Magnetization steps of spins 1 on a ring of 5 with a dangling site on each vertex

All 10 sites have spin s = 1. H = Σ J Sᵢ·Sⱼ over 10 bonds:
J = 1 on 1–2, 1–5, 1–6, 2–3, 2–7, 3–4, 3–8, 4–5, 4–9, 5–10
Bound the lowest energy E(S) of each total spin. With M the total Sᶻ, which M are provably the ground state's in H − hM?

Bounds on E(S) are rounded outwards (lower ones down, upper ones up), and the largest ε is rounded up. Gaps, steps and percentages come from the printed numbers.

The polarized state has E(10) = 10×1 = 10. A magnon Σ uᵢS⁻ᵢ lowers this by ε if εuᵢ = Σⱼ J sⱼ(uᵢ − uⱼ). Here Σⱼ J sⱼ is 3 on {1…5} and 1 on {6…10}, which leads to ε(ε − 2)(ε⁴ − 9ε³ + 24ε² − 20ε + 5)² = 0. The largest ε is the top root of ε⁴ − 9ε³ + 24ε² − 20ε + 5, just under 4.8761 (2-fold). With each spin split into 2s spins 1/2, magnons are bosons whose hard cores and SᶻSᶻ repulsion (J > 0) only raise the energy, so E(10 − k) ≥ 10 − 4.8761k, and ε is the saturation field.

For S = 5, split H − 0.5M into solvable pieces, whose minima add up to a lower bound. S(A) sums the spins on the sites A, and a ⊗ b → c gives the sizes of two spins and of their sum. M′ is a piece's own M:
  0.5 S₁·S₆ − 0.5M′ is least at 1 ⊗ 1 → 0: 0.5×(−2) − 0.5×0 = −1; likewise S₂·S₇, S₃·S₈, S₄·S₉ and S₅·S₁₀
  0.5 S₁·S(2,5,6) is least at 1 ⊗ 3 → 2: 0.5×(−4) = −2; likewise S₂·S(1,3,7), S₃·S(2,4,8), S₄·S(3,5,9) and S₅·S(1,4,10)
Bonds in several pieces get their full J: 2×0.5 = 1 on 1–2, 1–6 (and bonds equivalent by symmetry). The pieces' fields total 0.5 on every site. The sum is −5×1 − 5×2 = −15, so at M = S, E(S) ≥ −15 + 0.5S.

A moment bound minimizes ⟨H⟩ requiring only ⟨O†O⟩ ≥ 0 for spin polynomials O of a given degree (at degree 3, scalars and vectors on connected sites), and that S² acts as S(S+1) in the moments used. From degree 2 it also uses two facts about a sector's lowest state: ⟨[H, Sᵢ·Sⱼ×Sₖ]⟩ = 0, and ⟨[O, [H, O]]⟩ ≥ 0 for O = Σ c Sᵢ·Sⱼ. At S = 5 the sizes are 7 (<0.1 s), 128 (0.1 s) and 275 (0.3 s) moments. Certified bounds on E(S), with the pieces retuned for each S:
S | multiplets | magnons ≥ | pieces ≥ | degree 1 ≥ | degree 2 ≥ | degree 3 ≥ | trial ≤
9 | 9 | 5.123 | 4.000 | −4.551 | 4.789 | 5.097 | 5.124
8 | 45 | 0.247 | −2.000 | −7.928 | 0.316 | 0.561 | 0.823
7 | 155 | −4.629 | −7.000 | −10.690 | −3.433 | −3.166 | −2.790
6 | 405 | −9.505 | −10.500 | −12.888 | −6.455 | −6.188 | −5.765
5 | 837 | −14.381 | −12.500 | −14.590 | −8.774 | −8.508 | −8.163
4 | 1398 | −19.257 | −13.000 | −15.874 | −10.450 | −10.185 | −9.709
3 | 1890 | −24.133 | −13.500 | −16.815 | −11.581 | −11.361 | −10.926
2 | 2025 | −29.009 | −14.000 | −17.472 | −12.311 | −12.137 | −11.756
1 | 1585 | −33.885 | −14.500 | −17.889 | −12.738 | −12.595 | −12.338
0 | 603 | −38.761 | −15.000 | −18.091 | −12.918 | −12.795 | −12.765

Relative to the spectrum's width, about 10 + 12.765 = 22.765, the worst gaps to the trial energies are 114% for magnons (at S = 0), 21% for pieces (at S = 6), 42% for degree 1 (at S = 9), 3.3% for degree 2 (at S = 4) and 2.1% for degree 3 (at S = 4).

M = S is lowest wherever its trial energy − hS is below the lower bound − hS′ of every other spin S′. That proves these steps below saturation:
  M = 0 between h = 0 and −12.595 + 12.765 = 0.17
  M = 8 between h = 0.823 + 3.166 = 3.989 and 5.123 − 0.823 = 4.3
  M = 9 between h = 5.124 − 0.561 = 4.563 and 10 − 5.124 = 4.876
The widest of these, at 9/10 of the full M, spans 6.4% of the saturation field. The table leaves M = 1, 2, 3, 4, 5, 6 and 7 undecided.